Moment hierarchy for the spin-5/2 Heisenberg model on the quartz net

Spins 5/2 sit on the infinite quartz net (a chiral four-coordinated net). Its 3D cell has three sites (A1 to A3), and A2(−1,−1,0) is A2 shifted by (−1,−1,0) cells. Each cell's six bonds are equivalent, with J = 1: A1–A2, A1–A2(−1,−1,0), A1–A3(0,0,1), A1–A3(0,−1,1), A2–A3, A2–A3(1,0,0).
H = Σ J Sᵢ·Sⱼ counts each bond once, with ħ = 1. Bound the ground-state energy per site, e.

Bounds and proved ranges are rounded outwards (lower ends down, upper ends up), and a tiny safety margin can shift even round values. Gaps and percentages come from the printed numbers.

Let c be the mean of ⟨S·S⟩ over the bonds. Then e = 2c. Squares give a first bound. Their four-spin terms cancel by S×S = iS, and an unbonded pair is given its extreme S·S.
Let S be A1's spin, and L the sum over A2, A2(−1,−1,0), A3(0,0,1), A3(0,−1,1). For U = −11S − 2.5 L + iS×L and V = 27.5 + S·L,
  0 ≤ U†·U + V² = 1815 + 126S·L + 15L².
On average S·L = 4c and L² ≤ 110, so 504c ≥ −3465.
Multiplying by 0.003968 gives e ≥ −13.74912 + R, with the remainder R = 0.00013 c (rounded away from zero). Since c ≥ −35/4, R ≥ −0.00114. So e ≥ −13.7503.

Any state bounds e from above. These repeat a unit along the given cell vectors, perhaps with commuting or disjoint gates on top, so that interval arithmetic can evaluate them on the infinite lattice.
optimized unit | repeated by | e ≤
six unentangled spins | (1,0,0) (0,1,0) (0,0,2) | −12.5 + 10⁻⁶
six spins with 12 commuting gates exp(−iθSᶻSᶻ), one a bond, in local axes | (1,0,0) (0,1,0) (0,0,2) | −13.1403
two 6-site clusters | (1,2,0) (1,0,0) (0,0,2) | −12.7839
one 6-site cluster joined by three 2-site gates | (1,0,0) (0,1,0) (0,0,2) | −12.9642

The matrix ⟨P†Q⟩ over any list of operators is positive semidefinite in every state. A ground state averaged over symmetries keeps its energy, so entries can be equated under translations and 12 point operations, and many vanish or coincide by spin symmetries and time reversal. Optimizing over the remaining entries, or moments, is a semidefinite program, whose dual certificate is verified in interval arithmetic. The list is centred on A1, with 1 included, and reach is the sum of an operator's sites' distances from the centre, in bonds. For example, with A1, A2, A3(0,0,1) as sites 0 to 2, the matrix's real part, summed over components, includes
P \ Q | S₀ | S₁ | S₂ | iS₀×S₁ | iS₀×S₂
S₀ | 35/4 | c | c | −c | −c
S₁ | c | 35/4 | ⟨S₁·S₂⟩ | c | 0
S₂ | c | ⟨S₁·S₂⟩ | 35/4 | 0 | c
iS₀×S₁ | −c | c | 0 | 1225/16 − c − ⟨(S₀·S₁)²⟩ | (35/4)⟨S₁·S₂⟩ − Re⟨(S₀·S₁)(S₀·S₂)⟩
iS₀×S₂ | −c | 0 | c | (35/4)⟨S₁·S₂⟩ − Re⟨(S₀·S₁)(S₀·S₂)⟩ | 1225/16 − c − ⟨(S₀·S₂)²⟩

rung | operators added (how many) | moments | e ≥ | relative gap to −13.1403 | seconds
1 | Sᵢ to reach 1 (5) | 4 | −17.5001 | 33% | <0.1
2 | Sᵢ to reach 4 (99) | 113 | −17.5001 | 33% | 0.1
3 | Sᵢ·Sⱼ on bonds to reach 5 (52) | 221 | −17.5001 | 33% | 0.1
4 | Sᵢ×Sⱼ on bonds to reach 5 (52) | 429 | −13.3701 | 1.7% | 0.6
5 | rank-2 SᵢSⱼ on bonds to reach 5 (52) | 429 | −13.3701 | 1.7% | 0.7
6 | products of spins two steps apart to reach 2 (54) | 890 | −13.3198 | 1.4% | 1
7 | three-spin products to reach 2 (24) | 1200 | −13.3008 | 1.2% | 2
8 | Sᵢ to reach 5 (179); Sᵢ·Sⱼ on bonds to reach 7 (136); Sᵢ×Sⱼ on bonds to reach 9 (260); rank-2 SᵢSⱼ on bonds to reach 7 (136); three-spin products to reach 3 (72) | 4202 | −13.2690 | 0.98% | 72
Rank 2 is the symmetric traceless part of the tensor product, and pairs two steps apart get all three products. Three-spin products live on connected triples, as Sᵢ(Sⱼ·Sₖ) and Sᵢ·(Sⱼ×Sₖ). The levels of a four-arm star require 4c ≥ −27.5, but rungs 1, 2 and 3 have −35.000, −35.000 and −35.000. Rung 4 has −26.740.

Starting from rung 7's −13.3008, each group of operators is either dropped or extended by one shell, and the extensions' gains were used to choose rung 8:
operators | e ≥ if dropped | next reach (how many) | moments | e ≥ if extended
Sᵢ | −13.4759 | 5 (179) | 1648 | −13.2908
Sᵢ·Sⱼ on bonds | −13.3238 | 7 (136) | 1528 | −13.3001
Sᵢ×Sⱼ on bonds | −13.4075 | 7 (136) | 1856 | −13.2835
rank-2 SᵢSⱼ on bonds | −13.3008 | 7 (136) | 2184 | −13.3008
products of spins two steps apart | −13.3169 | 4 (216) | 2602 | −13.2963
three-spin products | −13.3198 | 3 (72) | 1602 | −13.2911
Dropping Sᵢ costs most, 0.1751 or 109% of that rung's gap. Of the extensions that were run, that of Sᵢ×Sⱼ on bonds gains most, 0.0173 or 11% of that rung's gap.

Rung 8 raises the −13.7503 worked out above to −13.2690, with a separate certificate that isn't printed. So −13.2690 ≤ e ≤ −13.1403, which is 0.6403 to 0.7690 below the unentangled state's −12.5. Quantum Monte Carlo on 1152 sites at temperature 1/20 gives an uncertified −13.2380 ± 0.0023, 24% of the way from the lower bound to the upper. Minimizing and maximizing a mean under rung 7 and e ≤ −13.1403 bounds it too.
symmetry-averaged mean | rung 8, uncertified | proved range
S·S on A1–A3 (2 steps) | 5.928 | 5.411 to 6.190
S·S on A1–A1(0,1,0) (2 steps) | 5.917 | 5.409 to 6.188
S·S on A1–A2(−1,0,0) (3 steps) | −5.871 | −6.360 to −5.159
S·S on A1–A1(0,0,1) (3 steps) | −5.870 | −6.537 to −4.898
S·S on A1–A1(1,0,0) (4 steps) | 5.834 | 4.966 to 6.221